Counting the levels of Li²⁺ beside an antiproton under −0.08 at R = 15

An electron in ℝ³ has H = −½Δ − 3/r_A + 1/r_B in atomic units, with A and B fixed 15 apart. How many states, not counting spin, lie below E = −0.08?

Intervals for energies are rounded outwards (lower ends down, upper ends up). The percentage comes from the printed numbers.

The united atom, of charge 2, has n < 5 there, or 1 + 4 + 9 + 16 = 30 states. Separate atoms, each shifted by the other charge over R, have 1 + 4 + 9 + 16 + 25 = 55 on A under −11/75. The classical phase space holds 66.1. None of this is a proof.

With ξ = (r_A+r_B)/15, η = (r_B−r_A)/15 and axial angular momentum ±m, 2r_Ar_B(H + 0.08) splits into
X = −∂(ξ²−1)∂ + m²/(ξ²−1) + 9(ξ²−1) − 30ξ and Y = −∂(1−η²)∂ + m²/(1−η²) + 9(1−η²) − 60η.
Its positive prefactor keeps the number of negative directions, so each pair of eigenvalues with αᵢ + βⱼ < 0 is one level under −0.08, whose united-atom name has l = j+m and n = i+l+1. On Laguerre and Legendre series X and Y are diagonal plus squares. Dropping all squares gives αᵢ ≥ 6(2i+m+1) − m²/4 − 50 and βⱼ ≥ l(l+1) − 60. Keeping the squares among the first N and L coefficients raises these floors, and setting the other coefficients to zero gives ceilings. That brackets the number of levels at each m:
N | L | m=0 | m=1 | m=2 | m=3 | m=4 | m≥5 | states | time
0 | 0 | 0–64 | 0–51 | 0–40 | 0–27 | 0–19 | 0–22 | 0–382 | 2 ms
2 | 3 | 4–52 | 4–38 | 3–27 | 2–16 | 1–9 | 0–5 | 24–242 | 20 ms
3 | 5 | 8–41 | 7–25 | 5–17 | 4–7 | 1–3 | 0 | 42–145 | 20 ms
4 | 7 | 12–29 | 10–18 | 7–10 | 4 | 1 | 0 | 56–95 | 30 ms
5 | 9 | 15–22 | 12–14 | 7 | 4 | 1 | 0 | 63–74 | 30 ms
6 | 12 | 16–18 | 12–13 | 7 | 4 | 1 | 0 | 64–68 | 30 ms
8 | 16 | 16 | 12 | 7 | 4 | 1 | 0 | 64 | 50 ms

Here are the eigenvalues, each certified to a unit in its last place, and the last β with which each α has a negative sum. All of them grow with m, so the first empty m ends the list.
m = 0: α = −30.49, −22.79, −11.19, 3.57, 20.90, 40.48, 62.09, …; β = −48.13, −24.90, −3.53, 15.84, 32.99, …. −30.49 pairs up to 15.84 (1sσ to 4fσ); −22.79 pairs up to 15.84 (2sσ to 5fσ); −11.19 pairs up to −3.53 (3sσ to 5dσ); 3.57 pairs up to −24.90 (4sσ, 5pσ); 20.90 pairs up to −24.90 (5sσ, 6pσ); 40.48 pairs up to −48.13 (6sσ).
m = 1: α = −28.7, −18.1, −4.7, 11.5, 30.0, 50.6, …; β = −35.9, −13.5, 6.9, 25.3, 41.5, …. −28.7 pairs up to 25.3 (2pπ to 5gπ); −18.1 pairs up to 6.9 (3pπ to 5fπ); −4.7 pairs up to −13.5 (4pπ, 5dπ); 11.5 pairs up to −13.5 (5pπ, 6dπ); 30.0 pairs up to −35.9 (6pπ).
m = 2: α = −26.14, −13.49, 1.63, 19.15, 38.85, …; β = −23.12, −1.57, 18.09, 35.77, …. −26.14 pairs up to 18.09 (3dδ to 5gδ); −13.49 pairs up to −1.57 (4dδ, 5fδ); 1.63 pairs up to −23.12 (5dδ); 19.15 pairs up to −23.12 (6dδ).
m = 3: α = −23.2, −8.8, 7.8, 26.7, …; β = −9.8, 11.1, 30.2, …. −23.2 pairs up to 11.1 (4fφ, 5gφ); −8.8 pairs up to −9.8 (5fφ); 7.8 pairs up to −9.8 (6fφ).
m = 4: α = −20.00, −4.02, …; β = 4.19, 24.59, …. −20.00 pairs up to 4.19 (5gγ).
m = 5: α = −16.6, …; β = 19.0, …. No sum is negative.
That makes exactly 16 + 2×(12 + 7 + 4 + 1) = 64 states.

Compared with the united atom, 20 levels have sunk below −0.08. The last level in is 6fφ, in [−0.083500, −0.083499], and the first out is 6dσ, in [−0.079915, −0.079914]. Phase space was 3.3% too high.

At R = 7.5, X's last terms become 2.25(ξ²−1) − 15ξ, and Y's 2.25(1−η²) − 30η.
m = 0: α = −22.6, −15.8, −9.7, −1.3, 9.4, 21.9, 35.9, …; β = −22.3, −7.1, 6.4, 18.1, 27.3, …. −22.6 pairs up to 18.1 (1sσ to 4fσ); −15.8 pairs up to 6.4 (2sσ to 4dσ); −9.7 pairs up to 6.4 (3sσ to 5dσ); −1.3 pairs up to −7.1 (4sσ, 5pσ); 9.4 pairs up to −22.3 (5sσ); 21.9 pairs up to −22.3 (6sσ).
m = 1: α = −22.4, −14.5, −6.5, 3.3, 15.0, …; β = −14.1, 0.4, 13.2, 24.3, …. −22.4 pairs up to 13.2 (2pπ to 4fπ); −14.5 pairs up to 13.2 (3pπ to 5fπ); −6.5 pairs up to 0.4 (4pπ, 5dπ); 3.3 pairs up to −14.1 (5pπ).
m = 2: α = −21.8, −12.8, −3.3, 7.7, …; β = −5.3, 8.6, 21.2, 32.9, …. −21.8 pairs up to 21.2 (3dδ to 5gδ); −12.8 pairs up to 8.6 (4dδ, 5fδ); −3.3 pairs up to −5.3 (5dδ).
m = 3: α = −21.0, −11.0, −0.3, …; β = 4.3, 18.0, 31.0, …. −21.0 pairs up to 18.0 (4fφ, 5gφ); −11.0 pairs up to 4.3 (5fφ).
m = 4: α = −20.0, −9.0, …; β = 14.9, 28.9, …. −20.0 pairs up to 14.9 (5gγ).
m = 5: α = −18.9, …; β = 26.7, …. No sum is negative.
That makes exactly 14 + 2×(9 + 6 + 3 + 1) = 52 states. From R = 15, the list loses 5gπ, 5fσ, 6fφ, 6dδ, 6dπ, 6pπ and 6pσ.